Three-photon Rabi model with a Kerr term: lowest level of a sector

A doublet (σz = ±1, σ₊ = σ₋† = |↑⟩⟨↓|) couples to an untruncated oscillator a. In units of a's quantum,
H = a†a + 1.5σz + 0.1a†²a² + 0.3(a³ + a†³)(σ₊ + σ₋).
Enclose the lowest energy E among the states that H connects to |0,↑⟩ (no quanta).

Bounds are rounded outwards (lower ones down, upper ones up). Gaps, misses and percentage errors come from the printed numbers.

a³σ₋ annihilates |0,↑⟩, and a†³σ₋ and a†³σ₊ alternately generate |0,↑⟩, |3,↓⟩, |6,↑⟩, |9,↓⟩, |12,↑⟩, …. In this chain d(n) = ⟨n|H|n⟩ and β(n) = ⟨n−1|H|n⟩², counting sites from 0.
|6j,↑⟩: d(2j) = 6j + 1.5 + 0.1(6j)(6j−1) = 3.6j² + 5.4j + 1.5, β(2j) = 0.09(6j)(6j−1)(6j−2).
|6j+3,↓⟩: d(2j+1) = (6j+3) − 1.5 + 0.1(6j+3)(6j+2) = 3.6j² + 9j + 2.1, β(2j+1) = 0.09(6j+3)(6j+2)(6j+1).
Thus d = 1.5, 2.1, 10.5, 14.7, 26.7, 34.5, 50.1, 61.5, … and β = 0, 0.54, 10.8, 45.36, 118.8, 245.7, 440.64, 718.2, ….

For any weight q > 0, a link can lower the energy by at most qψ(n)² + (β/q)ψ(n−1)², by a completed square. So H ≥ diag R, with R(n) = d(n) − q(n) − β(n+1)/q(n+1) and q(0) = 0. The weights q(2j) = 0.1(6j)(6j−1) and q(2j+1) = 0.09(6j+3)(6j+2) give
R(2j) = 3.6j² + 5.4j + 1.5 − 0.1(6j)(6j−1) − (6j+1) = 0.5,
R(2j+1) = 3.6j² + 9j + 2.1 − 0.09(6j+3)(6j+2) − 0.9(6j+4) = 0.36j² + 0.9j − 2.04.
So R = 0.5, −2.04, 0.5, −0.78, 0.5, … and E ≥ R(1) = −2.04.

Now keep sites 0 to 12 exact. For the tail, q(2j) = 0.1(6j)(6j−1) and q(2j+1) = 0.1(6j+3)(6j+2) give
R(2j) = 3.6j² + 5.4j + 1.5 − 0.1(6j)(6j−1) − 0.9(6j+1) = 0.6j + 0.6,
R(2j+1) = 3.6j² + 9j + 2.1 − 0.1(6j+3)(6j+2) − 0.9(6j+4) = 0.6j − 2.1.
Beyond site 12, R(n) ≥ R(13) = 1.5 ≥ x = −0.385, so there the pivots of H − x, eliminated inwards by p(n) = d(n) − x − β(n+1)/p(n+1), are at least q(n). From q(13) = 148.2, rounding down:
p(12): 163.885 − 4935.06/148.2 → 130.585
p(11): 137.485 − 3855.6/130.585 → 107.959
p(10): 118.885 − 2946.24/107.959 → 91.594
p(9): 96.085 − 2192.4/91.594 → 72.148
p(8): 81.085 − 1579.5/72.148 → 59.192
p(7): 61.885 − 1092.96/59.192 → 43.42
p(6): 50.485 − 718.2/43.42 → 33.944
p(5): 34.885 − 440.64/33.944 → 21.903
p(4): 27.085 − 245.7/21.903 → 15.867
p(3): 15.085 − 118.8/15.867 → 7.597
p(2): 10.885 − 45.36/7.597 → 4.914
p(1): 2.485 − 10.8/4.914 → 0.287
p(0): 1.885 − 0.54/0.287 → 0.003
All are positive, so E ≥ −0.385. The state ψ = (78, −200, 134, −119, 81, −58, 36, −22, 12, −7, 3, −2, 1) has Σψ² = 90113 and Σdψ² = 9126 + 84000 + 188538 + 208166.7 + 175178.7 + 116058 + 64929.6 + 29766 + 11620.8 + 4689.3 + 1066.5 + 548.4 + 163.5 = 893851.5, and the links subtract 2(Σ|ψ(n−1)ψ(n)|√β(n)) ≥ 928377, so ⟨H⟩ ≤ (893851.5 − 928377)/90113 ≤ −0.383.

The coupling lowers the level by S = d(0) − E ≈ 1.88. Each row is a separate certificate, whose pivots keep more digits than the worked ones.
last site kept | lower (pivots) | upper (chain cut there) | gap/S | time
1 | −1.68 | 1.01 | 1.4 | 5 ms
3 | −0.90 (tail) | 0.19 | 0.58 | 5 ms
6 | −0.40 | −0.26 | 0.074 | 4 ms
9 | −0.3852 | −0.3764 | 0.0047 | 6 ms
13 | −0.384455 | −0.384409 | 2.4e-5 | 6 ms
17 | −0.384452958 | −0.384452889 | 3.7e-8 | 6 ms
(tail): set by the least R further out.

The bound −2.04 misses by 88% of S, of which 76% is ⟨R⟩ − R(1) and 24% the dropped squares. Uncertified, ⟨a†a⟩ ≈ 5.81 and ⟨σz⟩ ≈ −0.288.

Second-order perturbation theory about site 0 gives 1.5 − 0.54/0.6 ≈ 0.600, which is too high by 52% of S. Fourth order adds (0.54/0.6²)(0.54/0.6 − 10.8/9) ≈ −0.450, and the sum, 0.150, is too high by 28% of S. Without the even links (rotating-wave approximation) the lowest level is in the pair |0,↑⟩, |3,↓⟩, at 1.8 − √(0.3² + 0.54) ≈ 1.0063, which is too high by 74% of S.

With the couplings scaled by λ, new round weights, and the miss and S taken from each row's upper bound:
λ | bound from the least R | E | its miss/S
0.25 | 1.4250 | [1.4419, 1.4420] | 29%
0.5 | 0.937 | [1.245, 1.246] | 122%
1.5 | −33.90 | [−30.36, −30.35] | 11%
2 | −152.55 | [−145.24, −145.23] | 5.0%